A characteristic polynomial for two bosons and an impurity on a single bond

The bond ⟨ij⟩ is 1–2. Two bosons hop with amplitude −t and an impurity with −t′. Two bosons on one site have energy U, and each boson on the impurity's site adds V. Enclose the lowest eigenvalue E₀ for
  (a) t = 1; t′ = 2; U = 2; V = 6
  (b) t = 1; t′ = 4; U = 2; V = 6
  (c) t = 1; t′ = 1; U = −4; V = 6
  (d) t = 3; t′ = 3; U = −4; V = −1

Bounds are rounded outwards (lower ones down, upper ones up). Percentages come from the rounded numbers as printed.

(a) Let ψ depend on the particles' sites, in the order named. No off-diagonal element is positive, so by Perron–Frobenius some ground state is nonnegative and has every symmetry. Up to the site permutation (1 2), and exchanging the bosons, the amplitudes (with their weights) are ψ₁ on [1,1,1] (2), ψ₂ on [1,1,2] (2), ψ₃ on [1,2,1] (4). The weight w counts the configurations that share an amplitude. H is symmetric for the squared norm Σ wψ², and ⟨H⟩ = Σ wψ(Hψ)/Σ wψ². On the amplitudes, H acts as
  (Hψ)₁ = 14ψ₁ − 2ψ₂ − 2ψ₃
  (Hψ)₂ = −2ψ₁ + 2ψ₂ − 2ψ₃
  (Hψ)₃ = −ψ₁ − ψ₂ + 4ψ₃
The sums of the principal minors, size by size, are 14 + 2 + 4 = 20; 24 + 54 + 6 = 84; 56. So q(x) = det(x − H) = x³ − 20x² + 84x − 56.

Expand about a whole number just below the spectrum: q(u) = u³ − 20u² + 84u − 56. The roots u are real because H is Hermitian, and positive because the signs alternate. With cₖ the coefficient of uᵏ, Σ 1/u = −c₁/c₀ and Σ 1/u² = (c₁² − 2c₀c₂)/c₀², and each sum exceeds the term of the lowest root. Σ 1/u = 3/2 gives E₀ ≥ 0.6666 (Newton's step), and Σ 1/u² = (84² − 2·56·20)/56² gives E₀ ≥ 0 + 56/√4816 ≥ 0.8069. The quotient of the sums is a weighted mean of the roots, so E₀ ≤ 0 + 84·56/4816 ≤ 0.9768. The trial state ψ = (1, 5, 2) has Hψ = (0, 4, 2) and ⟨H⟩ = (40 + 16)/(2 + 50 + 16) = 14/17 ≤ 0.8236.

Hence 0.8069 ≤ E₀ ≤ 0.8236, a gap of 1.4% of the trial energy's depth below the best unsymmetrized configuration (at 2). Numerically (uncertified) E₀ ≈ 0.8203, so the lower bound has 80% of the slack.

(b) Now
  (Hψ)₁ = 14ψ₁ − 4ψ₂ − 2ψ₃
  (Hψ)₂ = −4ψ₁ + 2ψ₂ − 2ψ₃
  (Hψ)₃ = −ψ₁ − ψ₂ + 2ψ₃
The minors add to 14 + 2 + 2 = 18; 12 + 26 + 2 = 40; −24. So q(x) = x³ − 18x² + 40x + 24.

Now q(−1 + u) = u³ − 21u² + 79u − 35. Σ 1/u = 79/35 gives E₀ ≥ −0.5570, and Σ 1/u² = (79² − 2·35·21)/35² gives E₀ ≥ −1 + 35/√4771 ≥ −0.4933. Their quotient gives E₀ ≤ −1 + 79·35/4771 ≤ −0.4204. The trial state ψ = (3, 9, 5) has Hψ = (−4, −4, −2) and ⟨H⟩ = (−24 − 72 − 40)/(18 + 162 + 100) = −17/35 ≤ −0.4857.

Hence −0.4933 ≤ E₀ ≤ −0.4857, a gap of 0.31% of the trial energy's depth below the best unsymmetrized configuration (at 2). Numerically E₀ ≈ −0.48932, so the lower bound has 52% of the slack.

(c) Now
  (Hψ)₁ = 8ψ₁ − ψ₂ − 2ψ₃
  (Hψ)₂ = −ψ₁ − 4ψ₂ − 2ψ₃
  (Hψ)₃ = −ψ₁ − ψ₂ + 5ψ₃
The minors add to 8 − 4 + 5 = 9; −33 + 38 − 22 = −17; −177. So q(x) = x³ − 9x² − 17x + 177.

Now q(−5 + u) = u³ − 24u² + 148u − 88. Σ 1/u = 37/22 gives E₀ ≥ −4.4055, and Σ 1/u² = (148² − 2·88·24)/88² gives E₀ ≥ −5 + 88/√17680 ≥ −4.3382. Their quotient gives E₀ ≤ −5 + 148·88/17680 ≤ −4.2633. The trial state ψ = (1, 9, 1) has Hψ = (−3, −39, −5) and ⟨H⟩ = (−6 − 702 − 20)/(2 + 162 + 4) = −13/3 ≤ −4.3333.

Hence −4.3382 ≤ E₀ ≤ −4.3333, a gap of 1.5% of the trial energy's depth below the best unsymmetrized configuration (at −4). Numerically E₀ ≈ −4.33586, so the upper bound has 52% of the slack.

(d) Now
  (Hψ)₁ = −6ψ₁ − 3ψ₂ − 6ψ₃
  (Hψ)₂ = −3ψ₁ − 4ψ₂ − 6ψ₃
  (Hψ)₃ = −3ψ₁ − 3ψ₂ − 4ψ₃
The minors add to −6 − 4 − 4 = −14; 15 + 6 − 2 = 19; 12. So q(x) = x³ + 14x² + 19x − 12.

Now q(−13 + u) = u³ − 25u² + 162u − 90. Σ 1/u = 9/5 gives E₀ ≥ −12.4445, and Σ 1/u² = (162² − 2·90·25)/90² gives E₀ ≥ −13 + 90/√21744 ≥ −12.3897. Their quotient gives E₀ ≤ −13 + 162·90/21744 ≤ −12.3294. The trial state ψ = (6, 5, 4) has Hψ = (−75, −62, −49) and ⟨H⟩ = (−900 − 620 − 784)/(72 + 50 + 64) = −384/31 ≤ −12.3870.

Hence −12.3897 ≤ E₀ ≤ −12.3870, a gap of 0.042% of the trial energy's depth below the best unsymmetrized configuration (at −6). Numerically E₀ ≈ −12.38807, so the lower bound has 60% of the slack.